Electrons at fillings 1/7, 1/3 and 4/9 of a Landau level that is 90% n = 1 and 10% n = 0, above a metal gate

Spin-polarized electrons on the infinite plane are confined to a Landau level that is 90% n = 1 and 10% n = 0, with ν particles per flux quantum. Lengths are in magnetic lengths ℓ, and energies in e²/ℓ. A metal plane at distance 6 gives each charge an opposite image. The pair potential is v(r) = 1/r − 1/√(r² + 144), with transform v̂(k) = 2π(1 − exp(−12k))/k. The level's form factor is F = 1 − (9/20)x, with x = k². We bound ε, the least interaction energy per particle less the uniform mean field, in this projected model.

Bounds are rounded outwards: lower ones and their terms down, and upper ones (the trial states' energies) up. Gaps and percentages come from the printed numbers.

The guiding centres Rⱼ have a structure factor s = ⟨|Σⱼ exp(ik·Rⱼ)|²⟩/N ≥ 0, averaged over angles and without the mean density's peak. Write x = k² and [f] = ∫s f exp(−x/2) dx. A particle has on average aₘ = 2ν − 2(−1)ᵐ + [Lₘ] ≥ 0 partners of relative angular momentum m, with Laguerre's Lₘ(x). The statistics make aₘ = 0 for even m. With U = (1 − (9/20)x)² v̂/(4π), ε = ε₀ + [U]/2, where ε₀ = −½∫U exp(−x/2) dx = −0.40247, rounded down. Since s ≥ 0, any W ≤ U has [W] ≤ [U]. A certificate is a W whose moment the constraints bound from below. Interval arithmetic proves each inequality for all x > 0.

Those are the pair constraints. For three-fermion operators O, ⟨O†O + OO†⟩ ≥ 0 gives matrix conditions on the same unknowns. T2 is for a pair with odd m and a hole with angular momentum j about it, up to some m + j. Its diagonal is aₘ/4 + [ψ] ≥ 1, where ψ = 2(i!/(i + l)!) xˡ Lᵢ⁽ˡ⁾(x)² exp(−x/2), i = min(m, j) and l = |m − j|. T1 is for three particles, up to some total angular momentum, and starts with 3a₁ + a₃ ≥ 16 − 16/(3ν).

ν = 1/7.
W = 0.259L₀ + 0.121L₁ + 0.141L₂ + 0.045L₃ + 0.016L₄ + 0.006L₅ = 0.588 − 0.632x + 0.432x²/2 − 0.169x³/6 + 0.046x⁴/24 − 0.006x⁵/120 ≤ U

x | 0.5 | 1.3 | 2 | 5.1 | 7 | 13.1
U | 0.4246 | 0.0755 | 0.0035 | 0.3713 | 0.8736 | 3.310
W | 0.3226 | 0.0748 | −0.0083 | 0.3708 | 0.8484 | 3.211

So [W] = 0.488 − 1.176ν + 0.121a₁ + 0.045a₃ + 0.006a₅, and ε ≥ −0.40247 + 0.16000 = −0.24247.

ν = 1/3. Use T2 for m = 1 and j = 2, with ψ = x(2 − x)² exp(−x/2). The optimum with pair constraints alone violates it, with a₁/4 + [ψ] = 0.767.
W = 0.1038L₀ + 0.027975L₁ + 0.072L₂ + 0.0057L₃ + 0.0243ψ = 0.209475 − 0.189075x + 0.0891x²/2 − 0.0057x³/6 + 0.0243ψ ≤ U

x | 0.5 | 1 | 2.4 | 4 | 5.7 | 12.5
U | 0.4246 | 0.1512 | 0.0021 | 0.1600 | 0.5129 | 3.025
W | 0.1472 | 0.0787 | 0.0020 | 0.1578 | 0.5129 | 3.016

So [W] = 0.30855 − 0.41895ν + 0.0219a₁ + 0.0057a₃ + 0.0243(a₁/4 + [ψ] − 1), and ε ≥ −0.40247 + 0.08445 = −0.31802.

ν = 4/9. Use T2 for m = 1 and j = 2, with ψ = x(2 − x)² exp(−x/2). The optimum with pair constraints alone violates it, with a₁/4 + [ψ] = 0.725.
W = 0.119L₀ + 0.03325L₁ + 0.08L₂ + 0.01L₃ + 0.013ψ = 0.24225 − 0.22325x + 0.11x²/2 − 0.01x³/6 + 0.013ψ ≤ U

x | 0.5 | 1 | 2.2 | 4 | 7.5 | 10 | 15
U | 0.4246 | 0.1512 | 0.00003 | 0.1600 | 1.030 | 1.937 | 4.268
W | 0.1556 | 0.0802 | −0.0001 | 0.1507 | 1.028 | 1.899 | 3.662

So [W] ≥ 0.14916 + 0.013(a₁/4 + [ψ] − 1) + 0.01(3a₁ + a₃ − 4), and ε ≥ −0.40247 + 0.07458 = −0.32789.

Upper bounds come from Hartree–Fock states. Uniform occupation gives νε₀, and each density wave adds its direct energy less its exchange.

State | ν = 1/7 | ν = 1/3 | ν = 4/9
uniform occupation | −0.0574 | −0.1341 | −0.1788
stripes | −0.1851 (period 5.8) | −0.2621 (period 4.8) | −0.2891 (period 4.7)
triangular Wigner crystal | −0.2223 | −0.2807 | −0.2944
triangular crystal of 2-particle bubbles | −0.1294 | −0.2647 | −0.2955
triangular crystal of 3-particle bubbles | – | −0.2271 | −0.2796

Optimized lower bounds follow, first from the pair constraints up to a given m, and last with one group of them left out.

Constraints | ν = 1/7 | ν = 1/3 | ν = 4/9 | Time
s ≥ 0 alone | −0.4025 | −0.4025 | −0.4025 | –
m ≤ 1 | −0.4025 | −0.4025 | −0.4025 | 0.03 s
m ≤ 3 | −0.2619 | −0.3215 | −0.3380 | 0.04 s
m ≤ 5 | −0.2412 | −0.3215 | −0.3356 | 0.05 s
m ≤ 7 | −0.2347 | −0.3215 | −0.3356 | 0.07 s
m ≤ 11 | −0.2324 | −0.3199 | −0.3341 | 0.07 s
m ≤ 15 | −0.2324 | −0.3192 | −0.3338 | 0.1 s
m ≤ 19 | −0.2323 | −0.3192 | −0.3337 | 0.1 s
pairs and T1 to 15 | −0.2323 | −0.3192 | −0.3241 | 0.2 s
pairs and T2 to 4 | −0.2323 | −0.3158 | −0.3313 | 0.1 s
pairs and T2 to 10 | −0.2323 | −0.3062 | −0.3225 | 0.3 s
pairs and T1 to 15 and T2 to 16 | −0.2321 | −0.3038 | −0.3200 | 1.1 s
m ≤ 19 without the statistics' zeros | −0.2323 | −0.3209 | −0.3377 | –
m ≤ 19 without aₘ ≥ 0 | −0.2964 | −0.3200 | −0.3337 | –

With gaps relative to the best trial state's gain over uniform occupation:
At ν = 1/7, −0.2321 ≤ ε ≤ −0.2223 (5.9%); T1 and T2 close 2.0% of the gap that pairs leave.
At ν = 1/3, −0.3038 ≤ ε ≤ −0.2807 (16%); T1 and T2 close 40% of the gap that pairs leave.
At ν = 4/9, −0.3200 ≤ ε ≤ −0.2955 (21%); T1 and T2 close 36% of the gap that pairs leave.

The first amplitudes at the relaxations' optima are uncertified, and 0 means under 0.0005.

m | 1 | 3 | 5 | 7
pseudopotential Vₘ | 0.360 | 0.232 | 0.154 | 0.118
ν = 1/7: aₘ with pair constraints | 0 | 0 | 0 | 0
with T1 and T2 | 0 | 0 | 0 | 0
in the best trial state | 0 | 0.01 | 0.10 | 0.39
ν = 1/3: aₘ with pair constraints | 0.12 | 0 | 5.10 | 1.19
with T1 and T2 | 0.04 | 1.33 | 2.47 | 1.37
in the best trial state | 0.28 | 1.40 | 2.08 | 1.52
ν = 4/9: aₘ with pair constraints | 0.89 | 0.28 | 5.13 | 1.70
with T1 and T2 | 0.79 | 1.62 | 2.55 | 1.66
in the best trial state | 1.26 | 1.22 | 1.97 | 2.29